Proving the ground-state spin of a ligand-centred triangle of ions of spin 1/2, 1 and 1, with an extra electron as the hopping varies

The cluster has seven orbitals and 10 electrons, with model parameters in eV:
- ion A: orbital d₁ at ε = −4; U = 6
- ions B and C: orbitals d₁ and d₂ at ε = −8; U = 6, J = 1
- ligand L: orbitals x and y at ε = −6; U = 3, J = 0.6
Each atom has Σ εᵢnᵢ + U Σ nᵢ↑nᵢ↓, plus Kanamori's (U − 5J/2)nᵢnⱼ − 2J Sᵢ·Sⱼ + J(c†ᵢ↑c†ᵢ↓cⱼ↓cⱼ↑ + h.c.) for each pair of its orbitals. The hopping −t Σσ (c†ᵢσ cⱼσ + h.c.) has t = 1.2 for A(d₁)–L(x); t = −0.6 for B(d₁)–L(x) and C(d₁)–L(x); t = 1.04 for B(d₁)–L(y); t = −1.04 for C(d₁)–L(y).

Let H(λ) be this Hamiltonian with every hopping multiplied by λ. E(S) is the finite model's lowest energy with 10 electrons and total spin S. Which spin is lowest at each point of 1 ≤ λ ≤ 2.4?

Lower bounds are rounded down, intervals where the spin is proved are rounded inwards, and those that contain a crossing outwards. Percentages come from the printed intervals.

Values on a grid prove nothing in between, but each E is a minimum of functions linear in λ, and so is concave. It therefore lies above the chord through any two lower bounds, between their points, and below the straight line ⟨H(λ)⟩ of any one trial state, whose slope is that state's hopping energy per unit λ. The lower bounds below come from verified Cholesky factorizations (the numbers of multiplets are 196 for S = 0, 210 for S = 1 and 35 for S = 2; 0.5 s in all), and the lines from the lowest state at each point, rounded upwards.

λ | E(0) ≥ | line above E(0) | E(1) ≥ | line above E(1) | E(2) ≥ | line above E(2)
1 | −41.3996 | −38.9872 − 2.4123λ | −41.4271 | −39.1737 − 2.2533λ | −41.5092 | −39.1652 − 2.3438λ
1.2 | −41.9087 | −38.7038 − 2.6706λ | −41.9582 | −38.5547 − 2.8361λ | −41.9916 | −39.0237 − 2.4731λ
1.283 | −42.1343 | −38.5857 − 2.7657λ | −42.1985 | −38.4099 − 2.9528λ | −42.1987 | −38.9716 − 2.5151λ
1.3 | −42.1815 | −38.5616 − 2.7845λ | −42.2489 | −38.3806 − 2.9755λ | −42.2415 | −38.9613 − 2.5231λ
1.5 | −42.7592 | −38.278 − 2.9874λ | −42.8687 | −38.0483 − 3.2135λ | −42.7544 | −38.8507 − 2.6024λ
1.7 | −43.4883 | −35.8987 − 4.4643λ | −43.5310 | −37.7484 − 3.4014λ | −43.2811 | −38.7562 − 2.6616λ
1.74 | −43.6675 | −35.8428 − 4.4969λ | −43.6677 | −37.6927 − 3.4338λ | −43.3878 | −38.739 − 2.6716λ
1.8 | −43.9387 | −35.7601 − 4.5436λ | −43.8751 | −37.6119 − 3.4794λ | −43.5485 | −38.7141 − 2.6857λ
2.4 | −46.7819 | −35.0088 − 4.9054λ | −46.0685 | −36.9563 − 3.7967λ | −45.1922 | −38.515 − 2.7821λ

The lines above E(0) from λ = 1.8 and 2.4 meet at λ ≈ 2.07656, at a height of −45.1952. The nearest rival chord, under E(1), is at −44.8861 there and clears both ends too, so S = 0 on that whole interval. Between λ = 1.2 and 1.283, the chord under E(1) minus the line −39.0237 − 2.4731λ above E(2) goes from 0.03322 to −0.0018127, which gives S = 2 from 1.2 up to 1.278. Between λ = 1.5 and 1.3, the chord under E(2) minus the line −38.0483 − 3.2135λ above E(1) goes from 0.11415 to −0.01565, which gives S = 1 from 1.5 down to 1.325. Between λ = 1.8 and 1.74, the chord under E(1) minus the line −35.7601 − 4.5436λ above E(0) goes from 0.06348 to −0.001736, which gives S = 0 from 1.8 down to 1.742. The points were chosen one at a time, each near the middle of a long stretch that was still open. Using every interval's chords and the lines from its two ends, they decide this much:

point added | proved | share of the range left open
1 and 2.4 | S = 2 on (1, 1.07); S = 0 on (1.96, 2.4) | 64%
1.5 | S = 2 on (1, 1.15); S = 1 on (1.35, 1.58); S = 0 on (1.88, 2.4) | 36%
1.8 | S = 2 on (1, 1.15); S = 1 on (1.35, 1.65); S = 0 on (1.75, 2.4) | 21%
1.2 | S = 2 on (1, 1.25); S = 1 on (1.32, 1.65); S = 0 on (1.75, 2.4) | 12%
1.7 | S = 2 on (1, 1.259); S = 1 on (1.315, 1.738); S = 0 on (1.743, 2.4) | 4.4%
1.3 | S = 2 on (1, 1.2802); S = 1 on (1.2848, 1.7385); S = 0 on (1.7421, 2.4) | 0.59%
1.283 | S = 2 on (1, 1.2829); S = 1 on (1.2839, 1.7385); S = 0 on (1.7421, 2.4) | 0.33%
1.74 | S = 2 on (1, 1.2829); S = 1 on (1.2839, 1.74); S = 0 on (1.7403, 2.4) | 0.093%

The quintet and the triplet cross somewhere in 1.2829 ≤ λ ≤ 1.2839. At λ = 1.283 their lines' slopes are −2.5151 and −2.9528, so raising λ favours the triplet. The triplet and the singlet cross somewhere in 1.7400 ≤ λ ≤ 1.7403. At λ = 1.74 their lines' slopes are −3.4338 and −4.4969, so raising λ favours the singlet.